Charge transfer with three strictly correlated electrons on 7 sites of a kagome lattice

A finite lattice model has three electrons, at most one per site. Along two unit vectors at 60°, the sites are A (2,0), B (1,1), C (3,1), D (0,2), E (1,2), F (2,2), G (1,3):

    A
   B   C
  D E F
     G

The softened Coulomb pair energy 500/√(r² + 9) is rounded to w = 158, 144, 139, 125 at squared distances r² = 1, 3, 4, 7. For 0 ≤ x ≤ 0.5 the mean occupations are ρ = A 0.05 + x, B 0.1 + x, C 0.25, D 0.1 + x, E 0.5 − x, F 1 − x, G 1 − x. A plan is a mixture of configurations (lists of occupied sites) with these means, and V(x) is the least mean repulsion of any plan.

The pair energies are
    B   C   D   E   F   G
A 158 144 139 144 139 125
B     139 158 158 144 139
C         125 144 158 139
D             158 139 144
E                 158 158
F                     158

Lower bounds. For a potential u on the sites, let c be the least of repulsion minus summed u over the 35 configurations. Averaging over a plan gives V(x) ≥ c + Σ u_i ρ_i(x), a line of slope u_A + u_B + u_D − u_E − u_F − u_G. Each u below is optimal at the stated x, and a configuration that attains c is in brackets.
1. At x = 0, u = (0, 19, 33, 19, 52, 66, 52) has c = 422 − 118 = 304 (AFG) and Σuρ = 156.05 − 132x, so V ≥ 460.05 − 132x.
2. At x = 0.5, u = (5, 29, 0, 15, 34, 24, 15) has c = 422 − 49 = 373 (ABG) and Σuρ = 60.65 − 24x, so V ≥ 433.65 − 24x.
3. Lines 1 and 2 cross at x ≈ 0.24, where u = (0, 19, 14, 14, 47, 42, 28) has c = 441 − 89 = 352 (AEF) and Σuρ = 100.3 − 84x, so V ≥ 452.3 − 84x.
4. Lines 1 and 3 cross at x ≈ 0.16, where u = (0, 19, 19, 19, 52, 52, 38) has c = 422 − 90 = 332 (AFG) and Σuρ = 124.55 − 104x, so V ≥ 456.55 − 104x.
5. Lines 2 and 3 cross at x ≈ 0.31, where u = (0, 19, 5, 10, 34, 29, 15) has c = 417 − 39 = 378 (ADF) and Σuρ = 65.15 − 49x, so V ≥ 443.15 − 49x.
6. Lines 3 and 5 cross at x ≈ 0.26, where u = (0, 19, 5, 14, 38, 33, 19) has c = 417 − 47 = 370 (ADF) and Σuρ = 75.55 − 57x, so V ≥ 445.55 − 57x.
7. Lines 2 and 5 cross at x = 0.38, where u = (0, 24, 0, 15, 34, 24, 15) has c = 417 − 39 = 378 (ADF) and Σuρ = 59.9 − 34x, so V ≥ 437.9 − 34x.

Upper bounds. At both ends, and wherever the highest line changes, a plan attains it:
x = 0: 0.5 EFG + 0.25 CFG + 0.1 BFG + 0.1 DFG + 0.05 AFG costs 0.5·474 + 0.25·455 + 0.1·441 + 0.1·441 + 0.05·422 = 460.05.
Lines 1 and 4, x = 3.5/28 = 0.125: 0.25 EFG + 0.225 BFG + 0.175 AFG + 0.125 CDF + 0.125 CEG + 0.1 DFG costs 0.25·474 + 0.225·441 + 0.175·422 + 0.125·422 + 0.125·441 + 0.1·441 = 443.55.
Lines 4 and 3, x = 4.25/20 = 0.2125: 0.3125 BFG + 0.2625 AFG + 0.175 DEF + 0.1125 CEG + 0.1 CDG + 0.0375 CDF costs 0.3125·441 + 0.2625·422 + 0.175·455 + 0.1125·441 + 0.1·408 + 0.0375·422 = 434.45.
Lines 3 and 6, x = 6.75/27 = 0.25: 0.35 BFG + 0.25 CDG + 0.15 AEF + 0.15 AFG + 0.1 DEF costs 0.35·441 + 0.25·408 + 0.15·441 + 0.15·422 + 0.1·455 = 431.3.
Lines 6 and 5, x = 2.4/8 = 0.3: 0.4 BFG + 0.25 CDG + 0.15 ADF + 0.15 AEF + 0.05 AEG costs 0.4·441 + 0.25·408 + 0.15·417 + 0.15·441 + 0.05·427 = 428.45.
Lines 5 and 7, x = 5.25/15 = 0.35: 0.3 ADF + 0.3 BFG + 0.15 CDG + 0.1 AEG + 0.1 BCG + 0.05 BEF costs 0.3·417 + 0.3·441 + 0.15·408 + 0.1·427 + 0.1·417 + 0.05·460 = 426.
Lines 7 and 2, x = 4.25/10 = 0.425: 0.3 ADF + 0.25 BCG + 0.175 ADG + 0.15 BFG + 0.075 BEF + 0.05 BDF costs 0.3·417 + 0.25·417 + 0.175·408 + 0.15·441 + 0.075·460 + 0.05·441 = 423.45.
x = 0.5: 0.3 ADF + 0.25 BCG + 0.2 BDF + 0.15 ABG + 0.1 ADG costs 0.3·417 + 0.25·417 + 0.2·441 + 0.15·422 + 0.1·408 = 421.65.
Mixing neighbouring plans attains it in between, so V is exact throughout. Its greatest sag below its end-to-end chord is 9.55, and relative to that the largest gap was 42% with 2 lines, 18% with 3 or 4 and 4.7% with 5 or 6.

At a kink two potentials are optimal, so their difference stops a combination of counts n from fluctuating:
x | slope | in every optimal plan
0.125 | −132 → −104 | n(CFG) = 2
0.2125 | −104 → −84 | n(AB) − n(FG) = −1
0.25 | −84 → −57 | n(ABD) = 1
0.3 | −57 → −49 | n(ABC) = 1
0.35 | −49 → −34 | n(BD) − n(CF) = 0
0.425 | −34 → −24 | n(AB) = 1
For any bias b between −132 and −104, V(x) − bx is least at x = 0.125.